Ground-state bootstrap of a soft mode with three components

On the whole of ℝ³, with ħ = 1, H = ½(p_x² + p_y² + p_z²) + V and
  V = −0.25(x² + y² + z²) + 0.25(x² + y² + z²)² + (x + y + z).
Bound the ground energy E₀ on both sides.

Bounds, including derived ones, are rounded outwards (lower ones down, upper ones up). Widths and growth factors come from the printed numbers, and keep two significant digits.

Expanded, V = 0.25x⁴ + 0.5x²y² + 0.5x²z² + 0.25y⁴ + 0.5y²z² + 0.25z⁴ − 0.25x² − 0.25y² − 0.25z² + x + y + z. The ground state is invariant under (y, z) → (z, y) and (x, y) → (y, x). The partial derivatives of V are
  V_x = x³ + xy² + xz² − 0.5x + 1
  V_y = x²y + y³ + yz² − 0.5y + 1
  V_z = x²z + y²z + z³ − 0.5z + 1
Stationarity, ⟨[H, O]⟩ = 0, gives
  O = xp_x: ⟨p_x²⟩ = ⟨x⁴⟩ + ⟨x²y²⟩ + ⟨x²z²⟩ − 0.5⟨x²⟩ + ⟨x⟩
  O = p_x: ⟨x³⟩ + ⟨xy²⟩ + ⟨xz²⟩ − 0.5⟨x⟩ + 1 = 0
So E₀ = ⟨ε⟩, with ε = 0.75x⁴ + 1.5x²y² + 1.5x²z² + 0.75y⁴ + 1.5y²z² + 0.75z⁴ − 0.5x² − 0.5y² − 0.5z² + 1.5x + 1.5y + 1.5z.

Every state has ⟨O†O⟩ ≥ 0, and the ground state also has ⟨O†[H, O]⟩ ≥ 0, as O cannot lower its energy. For O = ∂_x + W, with a polynomial W, these are ⟨P⟩ ≥ 0 and ⟨N⟩ ≥ 0, where
  P = xV_x + W² − W_x, N = ½V_xx − 2WV_x + 0.5|∇W|², and likewise in the other variables.

From below:
  O = ∂_x + 0.95 + x − 0.12y − 0.12z − 0.29x² − 0.29y² − 0.29z²: P₁ = 1.0841x⁴ + 1.1682x²y² + 1.1682x²z² + 0.0841y⁴ + 0.1682y²z² + 0.0841z⁴ − 0.58x³ + 0.0696x²y + 0.0696x²z − 0.58xy² − 0.58xz² + 0.0696y³ + 0.0696y²z + 0.0696yz² + 0.0696z³ − 0.051x² − 0.24xy − 0.24xz − 0.5366y² + 0.0288yz − 0.5366z² + 3.48x − 0.228y − 0.228z − 0.0975
  O = ∂_y + 0.95 − 0.12x + y − 0.12z − 0.29x² − 0.29y² − 0.29z²: P₂ = 0.0841x⁴ + 1.1682x²y² + 0.1682x²z² + 1.0841y⁴ + 1.1682y²z² + 0.0841z⁴ + 0.0696x³ − 0.58x²y + 0.0696x²z + 0.0696xy² + 0.0696xz² − 0.58y³ + 0.0696y²z − 0.58yz² + 0.0696z³ − 0.5366x² − 0.24xy + 0.0288xz − 0.051y² − 0.24yz − 0.5366z² − 0.228x + 3.48y − 0.228z − 0.0975
  O = ∂_z + 0.95 − 0.12x − 0.12y + z − 0.29x² − 0.29y² − 0.29z²: P₃ = 0.0841x⁴ + 0.1682x²y² + 1.1682x²z² + 0.0841y⁴ + 1.1682y²z² + 1.0841z⁴ + 0.0696x³ + 0.0696x²y − 0.58x²z + 0.0696xy² + 0.0696xz² + 0.0696y³ − 0.58y²z + 0.0696yz² − 0.58z³ − 0.5366x² + 0.0288xy − 0.24xz − 0.5366y² − 0.24yz − 0.051z² − 0.228x − 0.228y + 3.48z − 0.0975
  ε − 0.5P₁ − 0.5P₂ − 0.5P₃ = 0.12385x⁴ + 0.2477x²y² + 0.2477x²z² + 0.12385y⁴ + 0.2477y²z² + 0.12385z⁴ + 0.2204x³ + 0.2204x²y + 0.2204x²z + 0.2204xy² + 0.2204xz² + 0.2204y³ + 0.2204y²z + 0.2204yz² + 0.2204z³ + 0.0621x² + 0.2256xy + 0.2256xz + 0.0621y² + 0.2256yz + 0.0621z² − 0.012x − 0.012y − 0.012z + 0.14625
This equals 0.116 + vᵀGv, where the positive pivots of G's Gaussian elimination show that it is a sum of squares:
  v = (x² + y² + z², z, y, x, 1), G = [0.12385, 0.1102, 0.1102, 0.1102, −0.026; 0.1102, 0.1141, 0.1128, 0.1128, −0.006; 0.1102, 0.1128, 0.1141, 0.1128, −0.006; 0.1102, 0.1128, 0.1128, 0.1141, −0.006; −0.026, −0.006, −0.006, −0.006, 0.03025], pivots ≈ 0.12, 0.016, 0.0025, 0.0019, 0.0054
Hence E₀ ≥ 0.116.

From above:
  O = ∂_x + 1.7x + 0.1y + 0.1z − 0.1xy − 0.1xz + 0.1y² + 0.1z²: N₄ = 0.2x⁴y + 0.2x⁴z − 0.2x³y² − 0.2x³z² + 0.2x²y³ + 0.2x²y²z + 0.2x²yz² + 0.2x²z³ − 0.2xy⁴ − 0.4xy²z² − 0.2xz⁴ − 3.4x⁴ − 0.2x³y − 0.2x³z − 3.4x²y² − 3.4x²z² − 0.2xy³ − 0.2xy²z − 0.2xyz² − 0.2xz³ − 0.1x²y − 0.1x²z + 0.1xy² + 0.1xz² + 3.21x² + 0.28xy + 0.28xz + 0.325y² + 0.01yz + 0.325z² − 3.42x − 0.35y − 0.35z + 1.205
  O = ∂_y + 0.1x + 1.7y + 0.1z + 0.1x² − 0.1xy − 0.1yz + 0.1z²: N₅ = −0.2x⁴y + 0.2x³y² − 0.2x²y³ + 0.2x²y²z − 0.4x²yz² + 0.2xy⁴ + 0.2xy²z² + 0.2y⁴z − 0.2y³z² + 0.2y²z³ − 0.2yz⁴ − 0.2x³y − 3.4x²y² − 0.2x²yz − 0.2xy³ − 0.2xyz² − 3.4y⁴ − 0.2y³z − 3.4y²z² − 0.2yz³ + 0.1x²y − 0.1xy² − 0.1y²z + 0.1yz² + 0.325x² + 0.28xy + 0.01xz + 3.21y² + 0.28yz + 0.325z² − 0.35x − 3.42y − 0.35z + 1.205
  O = ∂_z + 0.1x + 0.1y + 1.7z + 0.1x² − 0.1xz + 0.1y² − 0.1yz: N₆ = −0.2x⁴z + 0.2x³z² − 0.4x²y²z + 0.2x²yz² − 0.2x²z³ + 0.2xy²z² + 0.2xz⁴ − 0.2y⁴z + 0.2y³z² − 0.2y²z³ + 0.2yz⁴ − 0.2x³z − 0.2x²yz − 3.4x²z² − 0.2xy²z − 0.2xz³ − 0.2y³z − 3.4y²z² − 0.2yz³ − 3.4z⁴ + 0.1x²z − 0.1xz² + 0.1y²z − 0.1yz² + 0.325x² + 0.01xy + 0.28xz + 0.325y² + 0.28yz + 3.21z² − 0.35x − 0.35y − 3.42z + 1.205
  −ε − 0.3N₄ − 0.3N₅ − 0.3N₆ + 0.3V_x + 0.3V_y + 0.3V_z = 0.27x⁴ + 0.12x³y + 0.12x³z + 0.54x²y² + 0.12x²yz + 0.54x²z² + 0.12xy³ + 0.12xy²z + 0.12xyz² + 0.12xz³ + 0.27y⁴ + 0.12y³z + 0.54y²z² + 0.12yz³ + 0.27z⁴ + 0.3x³ + 0.3x²y + 0.3x²z + 0.3xy² + 0.3xz² + 0.3y³ + 0.3y²z + 0.3yz² + 0.3z³ − 0.658x² − 0.171xy − 0.171xz − 0.658y² − 0.171yz − 0.658z² − 0.414x − 0.414y − 0.414z − 0.1845
This is −0.89 plus a sum of squares, whose exact Gram matrix has size 10.
Hence E₀ ≤ 0.89.

Give weight 1 to x, y and z and weight 2 to each momentum. Both conditions, for all O up to a total weight, and stationarity, for products of two such O, form a semidefinite program in the moments. Its least and greatest ⟨H⟩ bound E₀, and its duals are checked exactly. The width between the bounds is relative to the zero-point energy, E₀ − min V ≈ 2.26.

constraints | free moments | lower | upper | width | seconds
⟨V⟩ with position moments only | 10 | −1.9639 | none | — | 0.02
weight 2, without ⟨O†[H, O]⟩ ≥ 0 | 9 | 0.15 | none | — | 0.03
weight 2 (13 operators) | 12 | 0.15 | 0.67 | 0.23 | 0.06
weight 3 (32 operators) | 31 | 0.2948 | 0.3046 | 0.0043 | 0.2
weight 4 (71 operators) | 58 | 0.2970280 | 0.297107 | 3.5×10⁻⁵ | 2
weight 5 (140 operators) | 114 | 0.29703446 | 0.29703447 | 4.4×10⁻⁹ | 21

Trial states give E₀ ≤ 0.334 (Hartree product) and E₀ ≤ 0.29703447 (24 oscillator states a variable). The bootstrap's upper bound passes the first at weight 3.

With constraints left out at weight 3, each bound's distance from the opposite end of the best interval, [0.29703446, 0.29703447], grows by the factor in brackets:

restriction | lower | upper
momenta appear in no product | 0.2872 (×4.4) | 0.61 (×41)
no O above weight 2 mixes variables | 0.276 (×9.4) | 0.348 (×6.7)
no O above weight 2 mixes three variables | 0.2946 (×1.1) | 0.3054 (×1.1)
⟨O†O⟩ only without momenta | −0.61 (×410) | 0.359 (×8.2)
⟨O†[H, O]⟩ ≥ 0 only to weight 2, stationarity kept | 0.15 (×66) | 0.67 (×49)

The same constraints bound other means. The further columns are uncertified.

mean of | certified at weight 3 | a loose optimum at weight 2, without ⟨O†[H, O]⟩ ≥ 0 | Hartree product state
x | [−0.5374, −0.5344] | −0.50 | −0.52
x² | [0.6251, 0.6283] | 0.63 | 0.61
xy | [0.2610, 0.2649] | 0.21 | 0.27
x⁴ | [0.923, 0.945] | 0.90 | 0.87
p_x² | [0.7702, 0.7762] | 0.68 | 0.77

The covariance of x and y is in [−0.0278, −0.0206], so they are anticorrelated. O = y − z + 0.06xy − 0.06xz + 0.08y² − 0.08z² − 0.03x²y + 0.03x²z has zero mean, ⟨O[H, O]⟩ ≤ 0.7601 and ⟨O²⟩ ≥ 0.5539, so E₁ − E₀ ≤ 1.373 (diagonalization gives 1.354). The harmonic approximation min V + ½Σω, with min V ≈ −1.9638 and ω ≈ 1.137, 1.137, 2.209, gives 0.2777, which is provably too low.